Ground-state bootstrap of two coupled Kerr oscillators with two-photon driving

Bosonic modes a and b have, with no cut-off on the number of quanta,
  H = a†²a² − 3(a†² + a²) + b†²b² − 3(b†² + b²) + 0.5(a†²b + b†a²).
Bound its lowest eigenvalue E₀ on both sides.

Bounds are rounded outwards (lower ones down, upper ones up). Widths and growth factors come from the printed numbers, and keep two significant digits.

Means are taken in a ground state, averaged over a → −a and complex conjugation, so they are real. The equations of motion are
  [a, H] = 2a†a² + a†b − 6a†
  [b, H] = 2b†b² + 0.5a² − 6b†
Stationarity, ⟨[O, H]⟩ = 0, gives
  O = b: 2⟨b†b²⟩ + 0.5⟨a²⟩ − 6⟨b⟩ = 0
  O = a²: 4⟨a†a³⟩ + 2⟨a†ab⟩ + 2⟨a²⟩ − 12⟨a†a⟩ + ⟨b⟩ − 6 = 0
  O = b²: 4⟨b†b³⟩ + ⟨a²b⟩ + 2⟨b²⟩ − 12⟨b†b⟩ − 6 = 0
  O = b†a²: 4⟨a†b†a³⟩ − 2⟨b†²a²b⟩ − 0.5⟨a†²a²⟩ + 2⟨a†b†ab⟩ + 6⟨a²b⟩ + 2⟨b†a²⟩ − 12⟨a†ab⟩ + ⟨b†b⟩ − 6⟨b⟩ = 0
No operator lowers the ground energy, so ⟨O†[H, O]⟩ ≥ 0:
  O = a: −2⟨a†²a²⟩ − ⟨b†a²⟩ + 6⟨a²⟩ ≥ 0
  O = a†: 2⟨a†²a²⟩ + ⟨b†a²⟩ − 6⟨a²⟩ + 4⟨a†a⟩ ≥ 0
  O = b: −2⟨b†²b²⟩ − 0.5⟨b†a²⟩ + 6⟨b²⟩ ≥ 0
  O = b†: 2⟨b†²b²⟩ + 0.5⟨b†a²⟩ − 6⟨b²⟩ + 4⟨b†b⟩ ≥ 0
  O = a†a: −2⟨b†a²⟩ + 12⟨a²⟩ ≥ 0
  O = a†b: 2⟨a†²b†a²b⟩ − 2⟨a†b†²ab²⟩ − 0.5⟨a†b†a³⟩ + ⟨b†²a²b⟩ − 6⟨b†a²b⟩ + 6⟨a†ab²⟩ + 4⟨a†b†ab⟩ − 2⟨b†²b²⟩ − 0.5⟨b†a²⟩ + 6⟨b²⟩ ≥ 0

By themselves, squares O†O with O above degree 2 add nothing, since their leading terms can't cancel. They count in the rows that impose both ⟨O†O⟩ ≥ 0 and ⟨O†[H, O]⟩ ≥ 0. The table has the least and greatest ⟨H⟩ that the constraints allow, for all O up to a degree, from exactly checked semidefinite duals. The width between them is relative to 0.0227, the best upper bound's gain over the best coherent state, whose energy is about −24.2381.

constraints | free moments | lower | upper | width | seconds
squares only | 21 | −24.26121 | none | — | 0.04
both, degree 2 | 31 | −24.26121 | −8.9138 | 680 | 0.1
both, degree 3 | 69 | −24.2607889 | −13.8016 | 460 | 0.6
both, degree 4 | 127 | −24.260782230 | −24.2584 | 0.10 | 7
both, degree 5 | 209 | −24.2607821842 | −24.26078159 | 2.6×10⁻⁵ | 52

A trial state with 30 oscillator states a mode gives E₀ ≤ −24.2607821841. With constraints left out at degree 4, each bound's distance from the opposite end of the best interval, [−24.2607821842, −24.2607821841], grows by the factor in brackets:

restriction | lower | upper
O above degree 2 only annihilates | −24.260813 (×670) | −13.7328 (×4400)
O above degree 2 has at most one creation operator | −24.26078307 (×19) | −23.0379 (×510)
no O above degree 2 mixes modes | −24.2607848 (×57) | −16.6682 (×3200)
⟨O†[H, O]⟩ ≥ 0 only to degree 3, stationarity kept | −24.260782248 (×1.4) | −24.2280 (×14)
⟨O†O⟩ only to degree 3 | −24.2607834 (×26) | −14.5380 (×4100)

With ⟨H⟩ at most the trial state's energy, the constraints bound other means, beside uncertified values.

mean of | certified at degree 4 | an optimum with squares only
a†a | [3.94691, 3.94746] | 4.02
b†b | [3.56356, 3.56357] | 3.56
a†²a² | [15.55212, 15.55214] | 15.55
a†² + a² | [7.88719, 7.88720] | 7.89
a†b†ab | [14.0434, 14.0454] | 14.29

The best coherent state, rounded to a = −2 and b = −1.9, gives E₀ ≤ −24.2279.